How a potential on C1 polarizes the rest of cyclobutenedione

Cyclobutenedione, C₄H₂O₂, is the planar ring C(O)–C(O)–CH–CH, numbered 1 to 4 in that order, with O5 on C1 and O6 on C2. The ring atoms lie on a circle in the yz plane, with z pointing from its centre to the middle of C1–C2 and numbers increasing from +z towards +y, and outside bonds are radial. Its bonds, and their symmetric copies, are C1–C2 = 1.58, C2–C3 = 1.51, C3–C4 = 1.36, C1–O5 = 1.19 and C–H = 1.09 Å. Ĥ is the Coulomb Hamiltonian of 6 π electrons (36 more are frozen) in 6 orbitals: π₁² π₂² π₃² of Hartree–Fock (RHF) in cc-pVDZ, and the 3 virtual π combinations closest to the STO-3G space. Its rounded integrals define a finite-basis problem, not the continuum one. Energies are in Eh, with totals counted from E(RHF) = −302.320 Eh. The Fock levels are π₁ −0.612 (23% each on C1 and C2), π₂ −0.539 (34% each on O5 and O6), π₃ −0.425 (37% each on C3 and C4), π₄ 0.151 (33% each on C3 and C4), π₅ 0.177 (27% each on C1 and C2) and π₆ 0.392 (25% each on C1 and C2). Percentages are uncertified weights of orbitals on atoms and, below, of vectors in excitations i → a of the RHF determinant (only the largest are listed).

ψ is the lowest of 92 ¹A₁ states (in C₂v), with energy E₀. Let O_b be the number of π electrons on atom b, in Löwdin-orthogonalized projections of the valence STO-3G functions. Adding −εO_a to Ĥ, where a is C1, changes ⟨O_b⟩ by εR_b to first order. Bound R_b, first when b is C4. Bounds are rounded outwards. Widths are taken from the printed bounds; other table entries, intermediate steps and diagnostics use unrounded values.

As an exception, the self-response's ratio to the uncoupled one comes from the printed numbers. Its range is rounded outwards.

R_b = 2⟨f|K⁻¹|g⟩, where K = Ĥ − E₀, and f and g are the parts of O_aψ and O_bψ orthogonal to ψ. An untimed diagonalization, then verified, supplies ψ and the gap in K ⪰ Δ for each symmetry in which f has a part:
symmetry | states | lowest state | Δ | f consists of | ‖f‖ | ‖g‖ | ⟨f, g⟩
¹A₁ | 91 | 40% π₃ → π₅ | 0.362 | 50% π₁ → π₅ and 32% π₂ → π₆ | 0.4054 | 0.2052 | −0.0271
¹B₂ | 83 | 58% π₃ → π₄ | 0.383 | 48% π₁ → π₆ and 29% π₂ → π₅ | 0.4296 | 0.5482 | −0.0179

For any x and y, with residuals r = f − Kx and s = g − Ky, J = ⟨f, y⟩ + ⟨x, s⟩ is off by ⟨r|K⁻¹|s⟩. As ‖2K⁻¹ − 1/Δ‖ ≤ 1/Δ, R_b lies in 2J + (⟨r, s⟩ ± ‖r‖‖s‖)/Δ, summed over symmetries (Barnsley–Robinson). With x = y = 0 this is (−0.02713 ± 0.4054×0.2052)/0.362 + (−0.01790 ± 0.4296×0.5482)/0.383 ≈ [−0.97, 0.73]. Taking x = f/ω, with f's mean excitation energy ω = 0.609 and 0.623, and y likewise, gives −0.1185 + (−0.001276 ± 0.07483×0.04592)/0.362 + (−0.005006 ± 0.1048×0.1269)/0.383 ≈ [−0.180, −0.090]. Later rows make J stationary in larger spaces: the span of O_cψ over all atoms c, or excitations of the determinant. Widths are relative to the uncertified R_b = −0.138.
x and y | dimension | ms | 2J | centre shift | ± | R_b | relative width | R_a
x = y = 0 | 0 | 1 | 0 | −0.122 | 0.845 | [−0.97, 0.73] | 1230% | [0.00, 1.88]
x ∝ f, y ∝ g | 2 | 1 | −0.1185 | −0.0166 | 0.0442 | [−0.180, −0.090] | 65% | [1.132, 1.221]
span of all O_cψ | 5 | 2 | −0.1358 | −0.0014 | 0.0285 | [−0.166, −0.108] | 42% | [1.144, 1.216]
singles | 9 | 2 | −0.117 | −0.026 | 0.345 | [−0.49, 0.21] | 507% | [0.94, 1.66]
up to doubles | 54 | 1 | −0.134 | −0.013 | 0.265 | [−0.42, 0.12] | 391% | [1.03, 1.58]
up to triples | 119 | 2 | −0.1397 | 0.0038 | 0.0227 | [−0.159, −0.113] | 33% | [1.169, 1.232]
up to quadruples | 164 | 2 | −0.138 | 0.0004 | 0.0074 | [−0.146, −0.130] | 12% | [1.179, 1.199]
up to quintuples | 173 | 2 | −0.137988 | 0.000164 | 0.000164 | [−0.13799, −0.13766] | 0.24% | [1.1819, 1.1830]

2J is no bound off the diagonal: it is too high in the row 'x ∝ f, y ∝ g' and too low in 'up to triples'. Pooling the symmetries, with one gap and total norms, would make the doubles' interval 1.2 times as wide. The 5 vectors made from the correlated ψ give an interval 9.3 times narrower than the 54 excitations of the determinant.

For all atoms, beside the uncertified sum over uncoupled RHF orbitals:
b | bonds from C1 | ⟨f, g⟩ | uncoupled | x ∝ f, y ∝ g | span of all O_cψ | up to quintuples | first of all the trial spaces to fix the sign
C1 | 0 | 0.3489 | 1.136 | [1.132, 1.221] | [1.144, 1.216] | [1.1819, 1.1830] | x ∝ f, y ∝ g
C2 | 1 | −0.0202 | −0.011 | [−0.111, −0.022] | [−0.106, −0.034] | [−0.0720, −0.0709] | x ∝ f, y ∝ g
C4 | 1 | −0.0450 | −0.072 | [−0.180, −0.090] | [−0.166, −0.108] | [−0.13799, −0.13766] | x ∝ f, y ∝ g
O5 | 1 | −0.2827 | −0.990 | [−1.051, −0.958] | [−1.038, −0.973] | [−1.0057, −1.0042] | x ∝ f, y ∝ g
C3 | 2 | −0.0092 | −0.068 | [−0.088, 0.001] | [−0.068, −0.010] | [−0.04146, −0.04113] | span of all O_cψ
O6 | 2 | 0.0083 | 0.005 | [0.024, 0.116] | [0.039, 0.105] | [0.0724, 0.0738] | x ∝ f, y ∝ g

Alternation of the sign with the number of bonds provably fails at C3. By the best bounds on R_a, the self-response is 1.04 to 1.05 times the uncoupled one.